The vertical singlet–triplet gap of [3]dendralene, by partitioning

[3]Dendralene, C₆H₈, is the planar all-trans zigzag CH₂–CH–C(CH₂)–CH–CH₂, numbered 1 to 5 in that order, with C6 on C3. Its chain bonds lie in the yz plane at ±30° to +y, with the even atoms towards +z, and all its angles are 120°. Its bonds, and their symmetric copies, are C1–C2 = 1.35, C2–C3 = 1.50, C3–C6 = 1.36 and C–H = 1.09 Å. Ĥ is the Coulomb Hamiltonian of 6 π electrons (38 more are frozen) in 6 orbitals: π₁² π₂² π₃² of Hartree–Fock (RHF) in cc-pVDZ, and the 3 virtual π combinations closest to the STO-3G space. Its rounded integrals define a finite-basis problem, not the continuum one. Energies are in mEh, with totals counted from E(RHF) = −231.798 Eh. The Fock levels are π₁ −464 (33% on C3), π₂ −372, π₃ −296 (36% on C6), π₄ 195 (34% on C6), π₅ 284 and π₆ 417 (35% on C3). Percentages are uncertified weights of orbitals on atoms and, below, of vectors in excitations i → a of the RHF determinant (only the largest are listed). The active orbitals are then relaxed to minimize the mean energy of the two states below (CASSCF), and keep their names.

Bound G = E(triplet) − E(singlet) between the lowest states of each spin in these orbitals (labels in C₂v), from growing sets of perturbatively selected configurations. Bounds are rounded outwards. Widths are taken from the printed bounds; other table entries, intermediate steps and diagnostics use unrounded values.

As an exception, the bounds on G come from the printed bounds on the two energies. The Ritz bound U is rounded up.

Each set starts from the heaviest configuration in its spin's lowest state, as found by an untimed diagonalization. The kept configurations give a Ritz bound U, with residual r. Replacing Ĥ's block among the others by anything smaller gives a lower bound, as a small Schur complement. Two choices are a flat floor q, and a scaled diagonal U + κ(D − U), with D each configuration's mean energy. The best q and κ are found from that whole block, and proved by Cholesky factorizations. For small r, the scaled bound is usually about U − e₂/κ, where e₂ = Σr²/(D − U) is the second-order correction.

The singlet (95 ¹A₁ states) starts from RHF's occupations. Its largest second-order terms are 9.80 (π₁ π₃ → π₄ π₆), 9.43 (π₃² → π₄²) and 7.37 (π₁ π₂ → π₄ π₅). With a residual norm of 228.90 and q = 146, the flat bound is 74.34 − √(71.66² + 228.90²) ≈ −165.6.
kept | ms | U | ‖r‖ | q | flat bound | e₂ | κ | scaled bound | state that limits κ
1 | 7 | 2.7 | 229 | 146 | −165.6 | 70.4 | 0.25 | −149.3 | 30% π₃² → π₄²
4 | 5 | −19.9 | 211 | 185 | −158.4 | 54.7 | 0.34 | −137.4 | 11% π₂² → π₅²
8 | 4 | −37.7 | 188 | 186 | −158.8 | 38.6 | 0.42 | −124.0 | 12% π₂² → π₅²
14 | 5 | −61.1 | 136 | 187 | −145.5 | 17.1 | 0.53 | −98.6 | 16% π₁ π₃ → π₄²
25 | 7 | −76.9 | 85.8 | 190 | −110.2 | 5.82 | 0.61 | −87.5 | 29% π₃ → π₄
43 | 6 | −82.7 | 41.7 | 197 | −94.8 | 1.23 | 0.64 | −85.1 | 38% π₃ → π₄
With 25 kept, the scaled bound is 3.1 under the uncertified −84.373, and the flat one 26. Plain U − e₂ is no bound: with 1 kept it gives −67.7, above that −84.373.

The triplet (93 ³A₁ states) starts from π₃ → π₄. Left outside is a state that is 36% π₂ → π₅, too low for a useful κ. With a residual norm of 205.52 and q = 106, the flat bound is 110.70 − √(4.70² + 205.52²) ≈ −94.9.
kept | ms | U | ‖r‖ | q | flat bound | e₂ | κ | scaled bound | state that limits κ
1 | 4 | 115.5 | 206 | 106 | −94.9 | – | – | – | 36% π₂ → π₅
3 | 5 | 89.5 | 198 | 221 | −54.5 | 62.9 | 0.26 | −41.6 | 25% π₂ π₃ → π₄ π₅
6 | 6 | 57.1 | 168 | 240 | −46.3 | 33.0 | 0.34 | −21.9 | 25% π₂ π₃ → π₄ π₅
15 | 4 | 47.3 | 146 | 243 | −47.6 | 25.4 | 0.36 | −20.8 | 25% π₂ π₃ → π₄ π₅
25 | 5 | 30.1 | 104 | 352 | −9.6 | 11.5 | 0.53 | 5.1 | 19% π₁ π₃ → π₄²
42 | 8 | 19.4 | 65.4 | 569 | 10.2 | 3.77 | 0.67 | 12.8 | 15% π₁ π₂ → π₄ π₅
With 25 kept, the scaled bound is 9.0 under the uncertified 14.105, and the flat one 24. Plain U − e₂ is no bound: with 3 kept it gives 26.6, above that 14.105. Ignoring the signs outside the kept 25, as Gershgorin's discs do, would cut κ from 0.53 to 0.03.

Factorizations show that no other symmetry of either spin in this space falls below its bound. Row by row, with the better lower bound, G lies in [−97.6, 264.8], [−21.7, 226.9], [15.8, 181.1], [40.3, 145.9], [82.0, 117.6] and [95.5, 104.5]. The last is [2.59, 2.85] eV, with a width of 9.1% of the uncertified |G| = 98.48 mEh. In this space the singlet is lower, as row 3 is the first to show.

Varying C3–C6, with new orbitals and about 45% kept:
C3–C6 | singlet | energy | triplet | energy | G
1.20 Å | ¹A₁, 88% RHF's occupations | [−48.6, −47.0] | ³A₁, 68% π₃ → π₄ | [77.2, 83.8] | [124.2, 132.4]
1.36 Å | ¹A₁, 85% RHF's occupations | [−85.1, −82.7] | ³A₁, 77% π₃ → π₄ | [12.8, 19.4] | [95.5, 104.5]
1.50 Å | ¹A₁, 82% RHF's occupations | [−70.7, −68.0] | ³A₁, 80% π₃ → π₄ | [−0.8, 6.3] | [67.2, 77.0]
1.60 Å | ¹A₁, 79% RHF's occupations | [−49.0, −46.0] | ³A₁, 82% π₃ → π₄ | [3.9, 11.3] | [49.9, 60.3]

So G falls at each step from 1.20 Å to 1.60 Å.